Where Temple's bound loses for ¹Σ⁺, ³Σ⁺ and ³Π in two electrons on charges 5/2 and 1/2 at R = 3 bohr

Two electrons move in the continuum around fixed point charges: X(1) and X(2) are a distance R apart, where R = 3. In atomic units Ĥ = h₁ + h₂ + 1/r₁₂, with h = −∇²/2 − (5/2)/r_X(1) − (1/2)/r_X(2). Energies omit the Coulomb energy among the centres, (5/4)/3 ≈ 0.417. The point group is C∞v, of whose rotations about the z axis only multiples of 45° are used to sort the states. In each of the sectors ¹Σ⁺ (totally symmetric), ³Σ⁺ and ³Π (transforming like x), the levels are E₀ ≤ E₁ ≤ …, with each multiplet counted once. How is a trial function's residual spread over kinetic energy, and what does weighting it gain?

Bounds are rounded outwards (lower ones and ρ down, upper ones up), and gaps and percentages come from the printed numbers. Gaps, w and w·m are rounded up, and shares of ‖r‖² down.

Certified lower bounds on the levels of h include −3.2921 (1σ), −1.0431 (2σ), −0.9338 (1π), −0.8980 (3σ), −0.5882 (4σ), −0.4962 (2π) and −0.4398 (3π). Their sums bound the levels of Ĥ, as the repulsion is positive. Bazley's projection, 1/r₁₂ ≥ (Q r₁₂ Q)⁻¹ with Q spanned by the pairs of 44 orbitals, restores part of it:

sector | some low configurations without repulsion | Bazley's E₀ ≥ | Bazley's E₁ ≥
¹Σ⁺ | (1σ)² −6.5842, 1σ 2σ −4.3352, 1σ 3σ −4.1901 | −5.2431 | −3.8590
³Σ⁺ | 1σ 2σ −4.3352, 1σ 3σ −4.1901, 1σ 4σ −3.8803 | −3.8919 | −3.7335
³Π | 1σ 1π −4.2259, 1σ 2π −3.7883, 1σ 3π −3.7319 | −3.7312 | −3.5224

For a normalized ψ of K symmetrized correlated Gaussians, λ = ⟨Ĥ⟩ is an upper bound and r = (Ĥ − λ)ψ is the residual. If λ < ρ ≤ E₁, then (Ĥ − E₀)(Ĥ − ρ) ≥ 0, which gives Temple's E₀ ≥ λ − ‖r‖²/(ρ − λ). Even with half its kinetic energy, h is certified to stay above −6.7. So with T the electrons' kinetic energy and any s > 0, Ĥ + c ≥ (T + s)/2 for c = 13.4 + s/2. Dividing the product by Ĥ + c discounts the residual's short wavelengths, and gives the weighted bound E₀ ≥ λ − μ(ρ + c)/(ρ − λ) for a certified μ ≥ 2⟨r|(T + s)⁻¹|r⟩. Both norms are rounded up far enough to cover the rounding of λ.

Both norms come from m(t) = ⟨r|exp(−tT)|r⟩, in which kinetic energies above about 1/t are damped: ‖r‖² = m(0), and μ must be at least 2∫exp(−st)m(t)dt over t > 0. That integrand is convex, so trapezoids overestimate it, and any μ ≥ Σ w·m will do. The weight w is exp(−st) times the lengths of the intervals beside t, with 2/s for the unbounded one. Each sector's first table has m for several bases, and that sum for the largest, all rounded up. Its second compares some smaller bases' gaps with their error, estimated by the height δ of their λ above the best one.

¹Σ⁺ has ρ = −3.859, s = 5 and c = 15.9:

t | m, K = 8 | m, K = 32 | m, K = 128 | w | w·m
0 | 5.78 | 0.891 | 0.175 | 2.00×10⁻⁷ | 3.50×10⁻⁸
2×10⁻⁷ | not computed | not computed | 0.0426 | 1.00×10⁻⁶ | 4.26×10⁻⁸
1×10⁻⁶ | not computed | not computed | 0.00762 | 4.80×10⁻⁶ | 3.66×10⁻⁸
5×10⁻⁶ | not computed | 0.238 | 0.000763 | 1.90×10⁻⁵ | 1.45×10⁻⁸
2×10⁻⁵ | not computed | 0.0755 | 0.000191 | 9.50×10⁻⁵ | 1.82×10⁻⁸
0.0001 | 2.56 | 0.0196 | 6.19×10⁻⁵ | 0.000480 | 2.98×10⁻⁸
0.0005 | 0.893 | 0.00531 | 2.21×10⁻⁵ | 0.00190 | 4.20×10⁻⁸
0.002 | 0.274 | 0.00179 | 8.18×10⁻⁶ | 0.00941 | 7.70×10⁻⁸
0.01 | 0.0680 | 0.000404 | 1.90×10⁻⁶ | 0.0457 | 8.69×10⁻⁸
0.05 | 0.00998 | 7.10×10⁻⁵ | 2.85×10⁻⁷ | 0.148 | 4.22×10⁻⁸
0.2 | 0.00190 | 1.51×10⁻⁵ | 3.43×10⁻⁸ | 0.203 | 6.97×10⁻⁹

The sum is at most 4.32×10⁻⁷. With μ = 4.32×10⁻⁷ and λ = −5.17606617 the gap is 4.32×10⁻⁷·12.041/1.31706617 ≤ 0.00000395, against Temple's 0.175/1.31706617 ≤ 0.133. So E₀ ∈ [−5.17607012, −5.17606617].

K | λ | δ | ‖r‖² | μ | Temple gap/δ | weighted gap/δ
1 | −4.647 | 0.529 | 18.7 | 0.834 | 45 | 24
2 | −5.041 | 0.135 | 16.7 | 0.263 | 105 | 20
4 | −5.143 | 0.0331 | 10.9 | 0.0722 | 256 | 20
16 | −5.17557 | 0.000496 | 2.59 | 0.00106 | 3966 | 20
32 | −5.176030 | 3.62×10⁻⁵ | 0.891 | 8.47×10⁻⁵ | 18688 | 21

³Σ⁺ has ρ = −3.734, s = 5 and c = 15.9:

t | m, K = 16 | m, K = 64 | m, K = 256 | w | w·m
0 | 3.19 | 0.509 | 0.169 | 1.00×10⁻⁶ | 1.69×10⁻⁷
1×10⁻⁶ | not computed | not computed | 0.0181 | 5.00×10⁻⁶ | 9.05×10⁻⁸
5×10⁻⁶ | not computed | 0.108 | 0.00213 | 1.90×10⁻⁵ | 4.05×10⁻⁸
2×10⁻⁵ | not computed | 0.0336 | 0.000509 | 9.50×10⁻⁵ | 4.84×10⁻⁸
0.0001 | 1.15 | 0.0115 | 0.000164 | 0.000480 | 7.88×10⁻⁸
0.0005 | 0.332 | 0.00407 | 5.38×10⁻⁵ | 0.00190 | 1.03×10⁻⁷
0.002 | 0.108 | 0.00135 | 2.01×10⁻⁵ | 0.00941 | 1.90×10⁻⁷
0.01 | 0.0308 | 0.000312 | 5.79×10⁻⁶ | 0.0457 | 2.65×10⁻⁷
0.05 | 0.00671 | 5.62×10⁻⁵ | 1.38×10⁻⁶ | 0.148 | 2.05×10⁻⁷
0.2 | 0.00141 | 1.02×10⁻⁵ | 2.62×10⁻⁷ | 0.203 | 5.32×10⁻⁸

The sum is at most 1.25×10⁻⁶. With μ = 1.25×10⁻⁶ and λ = −3.8900992 the gap is 1.25×10⁻⁶·12.166/0.1560992 ≤ 0.0000975, against Temple's 0.169/0.1560992 ≤ 1.09. So E₀ ∈ [−3.8901967, −3.8900992].

K | λ | δ | ‖r‖² | μ | Temple gap/δ | weighted gap/δ
2 | −3.772 | 0.118 | 11.6 | 0.196 | 2587 | 532
4 | −3.856 | 0.0341 | 5.45 | 0.0241 | 1310 | 70
8 | −3.876 | 0.0141 | 3.90 | 0.0146 | 1948 | 89
16 | −3.8870 | 0.00310 | 3.19 | 0.00522 | 6726 | 134

³Π has ρ = −3.523, s = 5 and c = 15.9 (its Gaussians also reach ³Φ, which Bazley's bound puts above −3.5221):

t | m, K = 16 | m, K = 64 | m, K = 256 | w | w·m
0 | 2.12 | 0.422 | 0.191 | 1.00×10⁻⁶ | 1.91×10⁻⁷
1×10⁻⁶ | not computed | not computed | 0.0311 | 5.00×10⁻⁶ | 1.56×10⁻⁷
5×10⁻⁶ | not computed | 0.0735 | 0.00440 | 1.90×10⁻⁵ | 8.36×10⁻⁸
2×10⁻⁵ | not computed | 0.0245 | 0.000707 | 9.50×10⁻⁵ | 6.72×10⁻⁸
0.0001 | 0.438 | 0.00606 | 0.000207 | 0.000480 | 9.94×10⁻⁸
0.0005 | 0.0905 | 0.00155 | 8.06×10⁻⁵ | 0.00190 | 1.54×10⁻⁷
0.002 | 0.0299 | 0.000544 | 3.43×10⁻⁵ | 0.00941 | 3.23×10⁻⁷
0.01 | 0.00896 | 0.000148 | 1.09×10⁻⁵ | 0.0457 | 4.99×10⁻⁷
0.05 | 0.00219 | 3.82×10⁻⁵ | 2.64×10⁻⁶ | 0.148 | 3.91×10⁻⁷
0.2 | 0.000504 | 8.92×10⁻⁶ | 5.87×10⁻⁷ | 0.203 | 1.20×10⁻⁷

The sum is at most 2.09×10⁻⁶. With μ = 2.09×10⁻⁶ and λ = −3.728672 the gap is 2.09×10⁻⁶·12.377/0.205672 ≤ 0.000126, against Temple's 0.191/0.205672 ≤ 0.929. So E₀ ∈ [−3.728798, −3.728672].

K | λ | δ | ‖r‖² | μ | Temple gap/δ | weighted gap/δ
2 | −3.604 | 0.125 | 11.1 | 0.195 | 1096 | 238
4 | −3.694 | 0.0347 | 7.91 | 0.0547 | 1333 | 114
8 | −3.7222 | 0.00647 | 3.72 | 0.00765 | 2886 | 73

At most 2.72 m(t) of ‖r‖² can lie at kinetic energies T < 1/t, so the rest lies higher. That share is shown for the largest basis, using a lower bound on its ‖r‖². The table also gives the factors by which the error and the two norms fall as K grows, and the enclosure's width relative to the ionization energy (the ion's ground energy, from a separate trial function, less this level's upper bound: −3.292 + 5.176 = 1.884 for ¹Σ⁺, −3.292 + 3.890 = 0.598 for ³Σ⁺, −3.292 + 3.728 = 0.436 for ³Π).

sector | share of ‖r‖² | K | δ falls by | μ by | ‖r‖² by | width | seconds for the largest basis
¹Σ⁺ | 1 − 2.72·0.00762/0.174 ≥ 88% at T > 1000000 | 4 → 32 | 914 | 852 | 12 | 0.00021% | 6.2
³Σ⁺ | 1 − 2.72·0.0181/0.168 ≥ 70% at T > 1000000 | 4 → 16 | 11 | 4.6 | 1.7 | 0.016% | 20
³Π | 1 − 2.72·0.00440/0.190 ≥ 93% at T > 200000 | 2 → 8 | 19 | 25 | 3.0 | 0.029% | 32